Free energy of the Ising antiferromagnet on the stacked dice lattice with two types of bond

The infinite stacked dice lattice has sites A, B and C in each cell (x,y,z). With a bare letter meaning cell 0, the bonds of type 1 are the translates of A–A(0,0,1), A–B, A–B(−1,0,0), A–B(0,−1,0), B–C, B–C(−1,0,0), B–C(0,−1,0) and C–C(0,0,1); those of type 2 are the translates of B–B(0,0,1). Each site has a spin + or −, and δᵢⱼ is 1 for equal spins and 0 otherwise. The Boltzmann weight has a factor (3/4)^δᵢⱼ for each bond of type 1 and (1/10)^δᵢⱼ for each bond of type 2. Up to a shift of the energy's zero, that is H = −ΣJσᵢσⱼ with βJ₁ = −0.144 and βJ₂ = −1.151. Z sums these weights on a box of N sites with free boundaries. Bound p = lim (ln Z)/N, which is −βf per site.

Bounds are rounded outwards (lower ones down, upper ones up). Gaps and percentages come from the printed numbers.

Label sublattices by z mod 2, and give the states +, − independent probabilities (4/17, 13/17) on A₀ and C₀; (13/17, 4/17) on A₁ and C₁; (190/191, 1/191) on B₀; (1/191, 190/191) on B₁. By Gibbs–Bogoliubov, p is at least any state's entropy plus its mean log weight, here 0.37464 + 0.71604 ln(3/4) + 0.00347 ln(1/10), so p ≥ 0.1606.

Order the sites by z, then y, then x, then letter, and write the weight as a product of one factor W per site, which depends on that site and on a few earlier ones, its shield. Summing over the last site turns its W into a number R(shield), and so on backwards, so each site multiplies Z by between min R and max R. Moving a positive factor from some sites in one W to their translates in another leaves p unchanged, and can make R more even. Each site is numbered 0, and its shield 1, 2, … is the first k of its list, but always includes those before the semicolon, with which it interacts.
A: B(−1,0,0), B(0,−1,0), A(0,0,−1); B(0,0,−1), C(−1,0,0), C(0,−1,0), B(1,−1,0), C(0,0,−1), A(0,1,−1), A(1,0,−1), B(0,1,−1), B(1,0,−1)
B: A, C(−1,0,0), C(0,−1,0), B(0,0,−1); B(1,−1,0), C(0,0,−1), A(0,1,−1), A(1,0,−1), B(0,1,−1), B(1,0,−1), B(−1,1,−1), B(−1,0,0)
C: B, C(0,0,−1); B(0,1,−1), B(1,0,−1), C(1,−1,0), A(1,1,−1), B(1,1,−1), B(1,−1,0), B(2,−1,0), C(0,1,−1), C(1,0,−1), A(0,2,−1)
Shield states are listed up to reversing all spins.

With nothing moved, only the sites that interact with site 0 matter.
A: W = (3/4)^(δ₀₁ + δ₀₂ + δ₀₃), so R(+++) = 27/64 + 1 = 91/64, R(++−) = R(+−+) = R(+−−) = 9/16 + 3/4 = 21/16.
B: W = (3/4)^(δ₀₁ + δ₀₂ + δ₀₃) · (1/10)^δ₀₄, so R(++++) = 27/640 + 1 = 667/640, R(+++−) = 27/64 + 1/10 = 167/320, R(++−+) = R(+−++) = R(+−−−) = 9/160 + 3/4 = 129/160, R(++−−) = R(+−+−) = R(+−−+) = 9/16 + 3/40 = 51/80.
C: W = (3/4)^(δ₀₁ + δ₀₂), so R(++) = 9/16 + 1 = 25/16, R(+−) = 2×3/4 = 3/2.
Hence 21/16 × 167/320 × 3/2 ≤ e^(3p) ≤ 91/64 × 667/640 × 25/16, and 0.009 ≤ p ≤ 0.280.

At k = 3, move factors from 3,4 of B to 0,3 of C.
A: W = (3/4)^(δ₀₁ + δ₀₂ + δ₀₃), so R(+++) = 27/64 + 1 = 91/64, R(++−) = R(+−+) = R(+−−) = 9/16 + 3/4 = 21/16.
B: W = (3/4)^(δ₀₁ + δ₀₂ + δ₀₃) · (1/10)^δ₀₄ · (4/5)^δ₃₄, so R(++++) = 27/800 + 4/5 = 667/800, R(+++−) = 27/64 + 1/10 = 167/320, R(++−+) = 9/160 + 3/4 = 129/160, R(++−−) = 9/20 + 3/50 = 51/100, R(+−++) = R(+−−−) = 9/200 + 3/5 = 129/200, R(+−+−) = R(+−−+) = 9/16 + 3/40 = 51/80.
C: W = (3/4)^(δ₀₁ + δ₀₂) · (5/4)^δ₀₃, so R(+++) = 45/64 + 1 = 109/64, R(++−) = 9/16 + 5/4 = 29/16, R(+−+) = R(+−−) = 15/16 + 3/4 = 27/16.
Hence 21/16 × 51/100 × 27/16 ≤ e^(3p) ≤ 91/64 × 667/800 × 29/16, and 0.040 ≤ p ≤ 0.255.

At k = 4, move factors from 1,4 of B to 0,4 of A; 2,4 of B to 0,4 of C and 3,4 of B to 0,3 of C.
A: W = (3/4)^(δ₀₁ + δ₀₂ + δ₀₃) · (5/4)^δ₀₄, so R(++++) = 135/256 + 1 = 391/256, R(+++−) = 27/64 + 5/4 = 107/64, R(++−+) = R(+−++) = R(+−−−) = 45/64 + 3/4 = 93/64, R(++−−) = R(+−+−) = R(+−−+) = 9/16 + 15/16 = 3/2.
B: W = (3/4)^(δ₀₁ + δ₀₂ + δ₀₃) · (1/10)^δ₀₄ · (4/5)^(δ₁₄ + δ₂₄ + δ₃₄), so R(++++) = 27/1250 + 64/125 = 667/1250, R(+++−) = 27/64 + 1/10 = 167/320, R(++−+) = R(+−++) = R(+−−−) = 9/250 + 12/25 = 129/250, R(++−−) = R(+−+−) = R(+−−+) = 9/20 + 3/50 = 51/100.
C: W = (3/4)^(δ₀₁ + δ₀₂) · (5/4)^(δ₀₃ + δ₀₄), so R(++++) = 225/256 + 1 = 481/256, R(+++−) = R(++−+) = 45/64 + 5/4 = 125/64, R(++−−) = 9/16 + 25/16 = 17/8, R(+−++) = R(+−−−) = 75/64 + 3/4 = 123/64, R(+−+−) = R(+−−+) = 2×15/16 = 15/8.
Hence 93/64 × 51/100 × 15/8 ≤ e^(3p) ≤ 107/64 × 667/1250 × 17/8, and 0.109 ≤ p ≤ 0.214.

Next, arbitrary moved factors are optimized for each side separately, the lower one by a local search. The upper bound is then the Markov entropy decomposition, which replaces the entropy per site by that of a site given its shield. Gaps are relative to Δ = p + 0.0742, the gain over uniformly random states, which is 0.241 at the midpoint of the best bounds.
k | shield states | p ≥ | p ≤ | gap/Δ | time
2 | 14 | 0.009 | 0.280 | 112% | 0.07 s
3 | 16 | 0.044 | 0.243 | 83% | 0.1 s
4 | 24 | 0.114 | 0.194 | 33% | 0.1 s
5 | 48 | 0.114 | 0.187 | 30% | 0.1 s
6 | 96 | 0.119 | 0.184 | 27% | 0.1 s
8 | 384 | 0.126 | 0.183 | 24% | 0.3 s
10 | 1,536 | 0.127 | 0.180 | 22% | 1 s
12 | 6,144 | 0.130 | 0.172 | 17% | 14 s

Adding B(0,0,−1) for A and B(1,0,−1) for C at k = 4 divides the gap by 2.5, while adding C(−1,0,0) for A, B(1,−1,0) for B and C(1,−1,0) for C at k = 5 removes 8.8% of it. No lower bound in the table beats the product state's, so the result is 0.1606 ≤ p ≤ 0.172. The Bethe approximation, 0.1666, is not excluded by the bounds. At k = 8, the upper bound is 0.280 with nothing moved, no better with one-site factors and 0.183 with pairs, as with all factors.

The local distribution that attains the k = 12 upper bound has, uncertified, ⟨δᵢⱼ⟩ = 0.295 on type 1 and ⟨δᵢⱼ⟩ = 0.045 on type 2, against 0.269 and 0.010 in the product state. With the weight (1/10)^(δᵢⱼ) changed to w^(δᵢⱼ), the bounds on p are these.
w | product state ≥ | k = 8 ≥ | k = 8 ≤
1/20 | 0.159 | 0.111 | 0.173
1/15 | 0.159 | 0.116 | 0.176
1/10 | 0.160 | 0.126 | 0.183
1/8 | 0.161 | 0.134 | 0.188
1/6 | 0.163 | 0.146 | 0.196
1/4 | 0.168 | 0.170 | 0.213